Raising a 2-RDM bound without knowing the answer: 7 electrons in 6 orbitals of the radical O=C[N]O

The radical CH₂NO₂ (SMILES O=C[N]O, with its heavy atoms numbered from the left). Bond lengths in Å: O1–C 1.22; C–N 1.37; N–O4 1.31. We keep 7 electrons in 6 localized ROHF/cc-pVDZ orbitals of the doublet, and freeze the other 24. Filled in the mean field: 1 = σ(O1–C), 2 = sp(N), 3 = π(O1–C). Half filled: 4 = π*(N–O4). Empty: 5 = π*(O1–C–N), 6 = σ*(O1–C).

H = Σ h_pq E_pq + ½ Σ (pq|rs)(E_pq E_rs − δ_qr E_ps), where E_pq = a_p†a_q + b_p†b_q, and a and b annihilate up and down electrons. Our bounds are for this finite model, defined by these rounded integrals, with h_pq = h_qp, (pq|rs) = (qp|rs) = (rs|pq) and all others zero. Repulsion integrals under 4 were replaced by their mean field. All energies are in millihartree.
h11 = −4162, h22 = −2900, h33 = −3089, h44 = −2633, h55 = −2653, h66 = −2513, h12 = 19, h16 = −166, h26 = −27, h34 = 38, h35 = −90, h45 = 77
(11|11) = 916, (11|22) = 246, (11|33) = 634, (11|44) = 312, (11|55) = 540, (11|66) = 766, (22|22) = 783, (22|33) = 237, (22|44) = 534, (22|55) = 336, (22|66) = 266, (33|33) = 573, (33|44) = 300, (33|55) = 486, (33|66) = 575, (44|44) = 521, (44|55) = 369, (44|66) = 319, (55|55) = 520, (55|66) = 536, (66|66) = 706
(13|13) = 77, (14|14) = 5, (15|15) = 23, (16|16) = 174, (24|24) = 59, (25|25) = 16, (26|26) = 7, (34|34) = 42, (35|35) = 126, (36|36) = 33, (45|45) = 73, (46|46) = 4, (56|56) = 39
(11|12) = 9, (11|16) = 96, (11|26) = 31, (11|34) = −73, (11|35) = 45, (11|45) = −95, (22|16) = −29, (22|26) = −48, (22|34) = 62, (22|35) = −21, (22|45) = 126, (33|12) = 5, (33|16) = 76, (33|26) = 21, (33|34) = −70, (33|35) = 68, (33|45) = −86, (44|16) = −15, (44|26) = −18, (44|34) = 47, (44|35) = −10, (44|45) = 89, (55|16) = −15, (55|26) = 10, (55|34) = −8, (55|35) = −30, (55|45) = −47, (66|12) = 5, (66|16) = 55, (66|26) = 25, (66|34) = −51, (66|35) = 18, (66|45) = −86
(12|16) = 10, (12|34) = −4, (12|35) = 7, (13|14) = −16, (13|25) = 6, (13|36) = 8, (13|46) = −14, (13|56) = 46, (14|15) = −7, (14|36) = −9, (14|56) = −6, (15|36) = 26, (15|56) = −8, (16|26) = 5, (16|34) = −53, (16|35) = 112, (16|45) = −21, (23|24) = 7, (24|25) = 30, (25|56) = 4, (26|34) = −7, (26|45) = −16, (34|35) = −57, (34|45) = 34, (35|45) = −11, (36|46) = −4, (36|56) = −5, (46|56) = −10

We want a good lower bound on the energy E of the lowest doublet, and will compare with a trial state only at the end. The variational 2-RDM (two-electron reduced density matrix) lower bound, or bootstrap, is a semidefinite program. Its unknowns are the one- and two-body moments (expectation values), and it minimizes ⟨H⟩ under conditions that the true state meets. The moments that it finds, the minimizer, need not be those of any state. They can be taken real, and averaged over spin rotations and the changes of orbitals' signs that leave H unchanged. For an open shell, averaging over rotations makes the program smaller but the bound weaker. We start with the sum rules ⟨N⟩ = 7, ⟨E_pq N⟩ = 7⟨E_pq⟩ and ⟨S²⟩ = ¾, and with ⟨O†O⟩ ≥ 0 for every O that removes two electrons (the P condition), adds two (Q) or moves one (G). At each step we try further conditions, going on to larger ones, up to a limit, if none gains much. We shortlist them by their results, and from that list keep the cheapest that gains at least nine tenths as much as the best.

For orbital 1, say, α1 = a1†a1, β1 = b1†b1, α1′ = 1 − α1, n1 = E11, m1 = 2 − n1, q1 = n1 − 1, S1 is its spin, and z1, s1 and d1 project on zero, single and double occupation. Numbers are computed in floating point unless they are called proved. Proved bounds are rounded outwards. Unproved energies and gains can be off by 1 in their last digit, as we round them so that they add up. Working uses the printed numbers, an expectation value given without working uses the unrounded moments, and a 0 may be a small number rounded.

Step 1. P, Q and G give −14226.046. We show a few of the moments, rounded, in units of 10⁻⁴.
moment | meaning | minimizer
m3 | holes in π(O1–C) | 784
n5 | electrons in π*(O1–C–N) | 679
q4 | excess electrons in π*(N–O4) | 180
m3n5 | holes in π(O1–C) times electrons in π*(O1–C–N) | 1194
m1n6 | holes in σ(O1–C) times electrons in σ*(O1–C) | 242
n5n6 | electrons in π*(O1–C–N) times electrons in σ*(O1–C) | 176
S4·S5 | spin correlation of π*(N–O4) and π*(O1–C–N) | −130
S1·S6 | spin correlation of σ(O1–C) and σ*(O1–C) | −50
S1·S3 | spin correlation of σ(O1–C) and π(O1–C) | −40
E53² | a pair from π(O1–C) to π*(O1–C–N) | −2682
E61E53 | electrons from σ(O1–C) to σ*(O1–C) and from π(O1–C) to π*(O1–C–N) | −1536
E61² | a pair from σ(O1–C) to σ*(O1–C) | −1185

Erdahl's T1 condition is ⟨O†O + OO†⟩ ≥ 0 for any sum O of products of three annihilators. The three-body terms cancel. T2 is like T1, but for products of a creator followed by two annihilators. The negative eigenvalues of the whole T1 matrix, over spin orbitals, add up to −1155 in those units, with most weight on products of the orbitals 345 (19%), 136 (8%), 146 (7%) and 335 (6%). Those of T2 add up to −5492, led by 5†35 (10%), 5†45 (8%), 4†35 (6%) and 3†35 (5%).

To find the numbered tests, we scan thousands of simple inequalities at the minimizer, and pick a few that it breaks, favouring short ones with a large estimated gain.

(1) An orbital that is empty or doubly occupied acts as a spin ½ (Anderson's pseudospin), which adding a pair flips. W = ¼[(n4 − 1)(n5 − 1) − (E45² + E54²)] is a product of the pseudospins of π*(N–O4) and π*(O1–C–N). It is ¼ or −¾ if neither is singly occupied, and otherwise 0. So W ≤ ¼(1 − s4).
⟨¼(1 − s4) − W⟩ = ⟨¼ + ¼ q4 − ¼ s4 − ¼ q4n5 + ½ E54²⟩ = 2500 + ¼(180) − ¼(9802) − ¼(22) + ½(−222) = −22, which is impossible.

(2) The spin of σ*(O1–C) can't pair fully with σ(O1–C) and π*(O1–C–N) at once. They have spin j ≤ 1, and its product with a spin ½ is at least −(j + 1)/2. So S6·(S1 + S5) ≥ −s6.
⟨s6 + S1·S6 + S5·S6⟩ = 68 + (−50) + (−36) = −18, which is impossible.

(3) This tests the amplitude for moving an electron from π(O1–C) to π*(O1–C–N) with the T1 operators u = a3b4a5, v = a3b3a4 and w = a4a5b5, writing (u,v) for ⟨u†v + vu†⟩.
(u,u) = ⟨α3β4α5 + α3′β4′α5′⟩ = ⟨¼ m3 + ¼ n5 − ¼ m3q4 − ¼ m3n5 + ¼ q4n5 − ⅓ S3·S4 + ⅓ S3·S5 − ⅓ S4·S5⟩ = ¼(784) + ¼(679) − ¼(166) − ¼(1194) + ¼(22) − ⅓(11) + ⅓(−9) − ⅓(−130) ≈ 68
(v,v) = ⟨α3β3α4 + α3′β3′α4′⟩ = ⟨½ − ½ m3 + ½ q4 + z3 − ½ m3q4⟩ = 5000 − ½(784) + ½(180) + 270 − ½(166) = 4885
(w,w) = ⟨α4α5β5 + α4′α5′β5′⟩ = ⟨½ − ½ q4 − ½ n5 + d5 + ½ q4n5⟩ = 5000 − ½(180) − ½(679) + 287 + ½(22) = 4868.5
(u,v) = ⟨a5†b4†b3a4⟩ = ⟨⅙ E53 + ⅙ E53q4 + ⅓ E43E54⟩ = ⅙(−445) + ⅙(73) + ⅓(−1649) ≈ −612
(u,w) = ⟨−a4†b5†b4a3⟩ = ⟨−⅙ E53 − ⅙ E53q4 − ⅓ E43E54⟩ = −⅙(−445) − ⅙(73) − ⅓(−1649) ≈ 612
(v,w) = ⟨a5†b5†b3a3⟩ = ⟨½ E53²⟩ = ½(−2682) = −1341
For O = 11u + v − w, (O,O) = 121(68) + 4885 + 4868.5 + 22(−612) − 22(612) − 2(−1341) = −6264.5, which is impossible.

T2′ extends T2 by letting each of its two squares add its own single annihilators, on any of the same orbitals, to O. Braces limit O to some orbitals. Three sets in braces give the orbitals for each of O's three factors. Doublet or quartet limits O to that spin. We can ask that a few orbitals have a positive reduced density matrix, with only the electron numbers and spins that the other orbitals can complete. Its higher moments are new unknowns, shared with any other condition on those orbitals.
A condition's cost is its number of Lagrange multipliers: one for an equation or inequality, and r(r + 1)/2 for each spin block with r rows, which makes 2034 for P, Q and G. Its least eigenvalue is that of its matrix at the current minimizer, in the moments' units, with a row for each distinct product of operators. Its gain is the rise in the bound when we add it and solve again. A density matrix has a row for each allowed state. Higher moments are chosen to make the least eigenvalue as large as possible, even where kept conditions share them.
To search for good orbitals for a type of condition, we estimate the gains of many choices, solve with up to three of the most promising, and list the best. Other candidates may just take the orbitals of a numbered test. In all we solve with 15 conditions, and list 8.
condition | cost | least eigenvalue | gain
(1) alone | 1 | – | 0.051
(3) with any coefficients | 6 | −51 | 0.805
doublet T1 on {3,4,5} | 36 | −77 | 1.148
(2) for every choice of orbitals | 60 | – | 0.447
density matrix of {3,4,5} | 104 | −10 | 1.890
T2′ on {3,5}†{4}{3,4,5} | 146 | −91 | 1.141
T2 on {3,5}†{3,4}{3,4,5} | 157 | −108 | 1.175
T1 on {1,3}{3,6}{3,4,5} | 199 | −33 | 1.441
We keep the density matrix of {3,4,5}, and the bound rises to −14224.156.

Step 2. From here on we mostly pick moments that have changed a lot, or that a test below depends on.
moment | meaning | last minimizer | minimizer
d6 | σ*(O1–C) doubly occupied | 47 | 49
S1·S3 | spin correlation of σ(O1–C) and π(O1–C) | −40 | −54
S3·S4 | spin correlation of π(O1–C) and π*(N–O4) | 11 | −33
S5·S6 | spin correlation of π*(O1–C–N) and σ*(O1–C) | −36 | −47
E61E43 | electrons from σ(O1–C) to σ*(O1–C) and from π(O1–C) to π*(N–O4) | 420 | 484

The negative eigenvalues of T1 add up to −631, led by 136 (19%), 146 (13%), 345 (5%) and 126 (5%). Those of T2 add up to −3114, led by 5†16 (6%), 5†36 (5%), 6†36 (4%) and 6†16 (4%).

(4) The spin of π(O1–C) can couple to σ*(O1–C) only while that holds one electron, and S3·S6 is −¾ in a singlet and ¼ in a triplet. So S3·S6 ≤ ¼ s6.
⟨¼ s6 − S3·S6⟩ = ¼(68) − 27 = −10, which is impossible.

(5) W = 2 S1·S6 + S5·S6 vanishes unless σ*(O1–C) has an unpaired electron. If only orbital 1 has one too, W ≥ −3/2, and if only 5 has, W ≥ −¾. If both have, W is ¾ in the quartet and −¾ ± ½√3 in the doublets. So, rounding down, W ≥ −(13/8) s6.
⟨(13/8) s6 + 2 S1·S6 + S5·S6⟩ = (13/8)(68) + 2(−47) + (−47) = −30.5, which is impossible.

(6) The spin of σ(O1–C) can't pair fully with π(O1–C) and σ*(O1–C) at once. They have spin j ≤ 1. So S1·(S3 + S6) ≥ −s1.
⟨s1 + S1·S3 + S1·S6⟩ = 80 + (−54) + (−47) = −21, which is impossible.

We solve with 17 conditions, and list 10.
condition | cost | least eigenvalue | gain
density matrix of {3,6} | 15 | −4.8 | 0.074
(4) for every choice of orbitals | 30 | – | 0.159
density matrix of {1,5,6} | 104 | −1.9 | 1.558
density matrix of {1,3,6} | 104 | −1.4 | 1.589
T1 on {1,3}{3,6}{3,4,5} | 199 | −27 | 1.156
density matrices of all pairs | 225 | −4.8 | 0.172
T2′ on {4,5,6}†{1}{5,6} | 231 | −33 | 1.211
doublet T1 on {6}{1,2,3,5}{1,2,3,4,5} | 300 | −29 | 1.169
T2 on {1,2,4,5}†{1}{3,4,6} | 378 | −32 | 1.544
T1 on {1,3}{1,5,6}{3,4,6} | 396 | −28 | 1.750
We keep the density matrix of {1,3,6}, and the bound rises to −14222.567.

Step 3.
moment | meaning | last minimizer | minimizer
m2n6 | holes in sp(N) times electrons in σ*(O1–C) | 78 | 94
S1·S3 | spin correlation of σ(O1–C) and π(O1–C) | −54 | −29
S2·S6 | spin correlation of sp(N) and σ*(O1–C) | −14 | −26
S3·S4 | spin correlation of π(O1–C) and π*(N–O4) | −33 | −19
E53² | a pair from π(O1–C) to π*(O1–C–N) | −2516 | −2577

The negative eigenvalues of T1 add up to −566, led by 146 (16%), 236 (7%), 126 (7%) and 136 (6%). Those of T2 add up to −2778, led by 5†36 (4%), 5†16 (4%), 5†26 (4%) and 1†26 (4%).

(7) An odd number of electrons in σ(O1–C), sp(N), π*(N–O4) and σ*(O1–C) leaves a net spin. With Y = m1 + m2 − q4 − n6 and T = S1 + S2 − S4 + S6, Y + 2Tz is odd, so its square is at least 1, and averaging over rotations gives 3Y² + 4T² ≥ 3.
⟨Y²⟩ = ⟨1 + m1 + m2 + n6 + 2 z1 + 2 z2 − s4 + 2 d6 + 2 m1m2 − 2 m1q4 − 2 m1n6 − 2 m2q4 − 2 m2n6 + 2 q4n6⟩ = 10000 + 154 + 66 + 164 + 2(36) + 2(16) − 9817 + 2(41) + 2(65) − 2(49) − 2(222) − 2(35) − 2(94) + 2(32) = 147
⟨T²⟩ = ⟨¾ s1 + ¾ s2 + ¾ s4 + ¾ s6 + 2 S1·S2 − 2 S1·S4 + 2 S1·S6 − 2 S2·S4 + 2 S2·S6 − 2 S4·S6⟩ = ¾(83) + ¾(34) + ¾(9817) + ¾(83) + 2(9) − 2(19) + 2(−50) − 2(1) + 2(−26) − 2(16) ≈ 7307
⟨3Y² + 4T² − 3⟩ = 3(147) + 4(7307) − 30000 = −331, which is impossible.

We solve with 14 conditions, and list 7.
condition | cost | least eigenvalue | gain
(7) alone | 1 | – | 0.208
T1 on {1}{2,6}{2,3,4,5} | 148 | −34 | 0.671
T1 on {1,3}{1,5,6}{3,4,6} | 396 | −27 | 0.640
T2′ on {3,4,5,6}†{6}{1,3,4} | 673 | −28 | 0.616
doublet T1 on {3,5,6}{1,3,4,6}{1,4,5,6} | 741 | −28 | 1.113
T2 on {1,2,3,4,5,6}†{1}{4,5,6} | 837 | −30 | 0.869
density matrix of {1,3,5,6} | 846 | −0.73 | 1.458
We keep the density matrix of {1,3,5,6}, and the bound rises to −14221.109.

Step 4.
moment | meaning | last minimizer | minimizer
m2 | holes in sp(N) | 66 | 57
n5n6 | electrons in π*(O1–C–N) times electrons in σ*(O1–C) | 176 | 96
S3·S5 | spin correlation of π(O1–C) and π*(O1–C–N) | −14 | −26
E54m1 | an electron from π*(N–O4) to π*(O1–C–N), times holes in σ(O1–C) | −19 | −36
E41E51 | electrons from σ(O1–C) to π*(N–O4) and from σ(O1–C) to π*(O1–C–N) | −76 | 2

The negative eigenvalues of T1 add up to −301, led by 146 (17%), 256 (13%), 156 (13%) and 136 (8%). Those of T2 add up to −1408, led by 6†16 (4%), 3†25 (4%), 4†35 (4%) and 1†25 (3%).

(8) This tests the amplitude for moving an electron from π*(N–O4) to π*(O1–C–N) with the T1 operators u = a1b4a6, v = a1b5a6, w = a1a5b6 and x = b1a4a6.
(u,u) = ⟨α1β4α6 + α1′β4′α6′⟩ = ⟨¼ m1 + ¼ n6 − ¼ m1q4 − ¼ m1n6 + ¼ q4n6 − ⅓ S1·S4 + ⅓ S1·S6 − ⅓ S4·S6⟩ = −3, which is already impossible
(v,v) = ⟨α1β5α6 + α1′β5′α6′⟩ = ⟨½ m1 − ¼ m1n5 − ¼ m1n6 + ¼ n5n6 − ⅓ S1·S5 + ⅓ S1·S6 − ⅓ S5·S6⟩ = 12
(w,w) = ⟨α1α5β6 + α1′α5′β6′⟩ = ⟨½ m1 − ¼ m1n5 − ¼ m1n6 + ¼ n5n6 + ⅓ S1·S5 − ⅓ S1·S6 − ⅓ S5·S6⟩ = 57
(x,x) = ⟨β1α4α6 + β1′α4′α6′⟩ = ⟨¼ m1 + ¼ n6 − ¼ m1q4 − ¼ m1n6 + ¼ q4n6 − ⅓ S1·S4 − ⅓ S1·S6 + ⅓ S4·S6⟩ = 37
(u,v) = ⟨−b5†b4α1′ + b5†b4α6⟩ = ⟨−⅓ E54m1 + ⅓ E54n6 + ⅙ E51E14 + ⅙ E64E56⟩ = 5
(u,w) = ⟨−a5†b6†b4a6⟩ = ⟨−⅙ E54n6 − ⅓ E64E56⟩ = 8
(u,x) = ⟨−a1†b4†b1a4⟩ = ⟨⅔ S1·S4⟩ = 13
(v,w) = ⟨−a5†b6†b5a6⟩ = ⟨⅔ S5·S6⟩ = −21
(v,x) = ⟨−a1†b5†b1a4⟩ = ⟨⅙ E54m1 − ⅓ E51E14⟩ = −2
(w,x) = 0
For O = 4u − 2v − w − x, (O,O) = 16(−3) + 4(12) + 57 + 37 − 16(5) − 8(8) − 8(13) + 4(−21) + 4(−2) + 2(0) = −246, which is impossible.

(9) W = S2·S6 − S1·S2 vanishes unless sp(N) has an unpaired electron. If only orbital 6 has one too, W ≥ −¾, and if only 1 has, W ≥ −¼. If both have, W is 0 in the quartet and ±½√3 in the doublets. So, rounding down, W ≥ −⅞ s2.
⟨⅞ s2 + S2·S6 − S1·S2⟩ = ⅞(27) + (−26) − 10 ≈ −12.4, which is impossible.

A triangle inequality says that the probabilities of an occupation pattern on three spin orbitals and of its opposite have a nonnegative sum.
We solve with 19 conditions, and list 11.
condition | cost | least eigenvalue | gain
density matrix of {1,2,6} | 104 | −0.70 | 0.163
(9) for every choice of orbitals | 120 | – | 0.050
T1 on {1,4,5,6} | 220 | −16 | 0.186
doublet T1 on {1,2}{1,2,6}{3,4,5} | 300 | −22 | 0.476
all triangle inequalities | 440 | −4.1 | 0.039
doublet T1 on {3,5,6}{1,3,4,6}{1,4,5,6} | 741 | −18 | 0.384
density matrix of {1,4,5,6} | 846 | −0.57 | 0.684
density matrix of {1,2,5,6} | 846 | −0.32 | 0.550
T2′ on {2,4,5}†{1}{2,3,4,5,6} | 1023 | −19 | 0.315
T1 on {2,6}{1,3,4,5}{2,3,4,5} | 1039 | −22 | 0.865
T2 on {1,2,3,4,5,6}†{1,4}{1,6} | 1074 | −20 | 0.330
We keep T1 on {2,6}{1,3,4,5}{2,3,4,5}, and the bound rises to −14220.244.

Step 5. The unit is now 10⁻⁵.
moment | meaning | last minimizer | minimizer
m2 | holes in sp(N) | 567 | 545
z2 | sp(N) empty | 151 | 139
S2·S6 | spin correlation of sp(N) and σ*(O1–C) | −260 | −105
S4·S6 | spin correlation of π*(N–O4) and σ*(O1–C) | 115 | 14
E61E43 | electrons from σ(O1–C) to σ*(O1–C) and from π(O1–C) to π*(N–O4) | 4631 | 4800

The negative eigenvalues of T1 add up to −1016, led by 345 (14%), 356 (9%), 166 (7%) and 156 (7%). Those of T2 add up to −7507, led by 4†35 (5%), 3†34 (4%), 3†16 (3%) and 6†16 (3%).

(10) The spin of σ(O1–C) can couple to sp(N) only while that holds one electron. So S1·S2 ≤ ¼ s2.
⟨¼ s2 − S1·S2⟩ = ¼(268) − 79 = −12, which is impossible.

We solve with 22 conditions, and list 12.
condition | cost | least eigenvalue | gain
(10) alone | 1 | – | 0.004
(10) for every choice of orbitals | 30 | – | 0.004
density matrix of {1,2,3} | 104 | −4.1 | 0.035
T2 on {1,2,4,5}†{1}{3,4,6} | 378 | −38 | 0.053
T1 on {1,6}{1,3,4}{3,5,6} | 396 | −88 | 0.067
density matrix of {1,4,5,6} | 846 | −1.4 | 0.230
doublet T1 on {1,6}{2,3,5,6}{1,2,3,4,5} | 1128 | −109 | 0.209
T2′ on {2,3,4,5,6}†{1,4}{1,6} | 1248 | −36 | 0.051
density matrices of {1,2,3,6} and {2,3,4,5} | 1692 | −2.0 | 0.577
all of T1 | 2695 | −135 | 0.551
T2 on {1,2,3,4,5}†{1,2,6}{1,2,3,6} | 3315 | −67 | 0.156
quartet T2 | 4095 | −79 | 0.366
We keep the density matrices of {1,2,3,6} and {2,3,4,5}, and the bound rises to −14219.667.

We stop here, as the conditions' gains have become small next to their total so far.

How much is still missing? The bound has risen by 6.379, while the sum of T2's negative eigenvalues, in units of 10⁻⁴, has gone from −5492 to −346. But that sum can't see what T2 itself misses, so a small one doesn't mean a small gap. To know, we need an upper bound.
A configuration lists the number of electrons in each orbital. The upper bound comes from a trial state, here the lowest doublet eigenvector, at −14218.217. Its main configurations, with their weights rounded down, are 222100 94.7%, 220120 1.5%, 221110 1.3%, 121111 0.63%, 221200 0.53%, 220210 0.48%. So the gap was 7.829 and is now 1.450, with 81% of it closed.

These five additions cost 3785. Leaving out each addition in turn would lose 0.000, 0.000, 0.773, 0.392 and 0.577. So the density matrix of {3,4,5}, for one, could now be dropped. For comparison, P, Q and G would leave 1.778 with all of T1 at a cost of 2695, or 0.194 with all of T2′ at a cost of 30201.

For the member of the multiplet with Sz = S, which S₊ annihilates, instead of the average over rotations, P, Q and G alone would cost 5772 and leave an energy gap of 2.621.

For the conditions that we kept, the Lagrange multipliers write H as a constant plus terms with nonnegative expectation values (a sum-of-squares certificate, too long to print). Rounding them and the trial state, checking in exact arithmetic and rounding the result outwards proves −14219.668 ≤ E ≤ −14218.217.
Evaluating the certificate in the trial state shows where the remaining gap is, rounded so as to add up: 0.049 in P, 0.180 in Q, 0.537 in G, 0.026 in the density matrix of {3,4,5}, 0.073 in the density matrix of {1,3,5,6}, 0.285 in T1 on {2,6}{1,3,4,5}{2,3,4,5} and 0.300 in the density matrices of {1,2,3,6} and {2,3,4,5}. The other condition has under 0.001.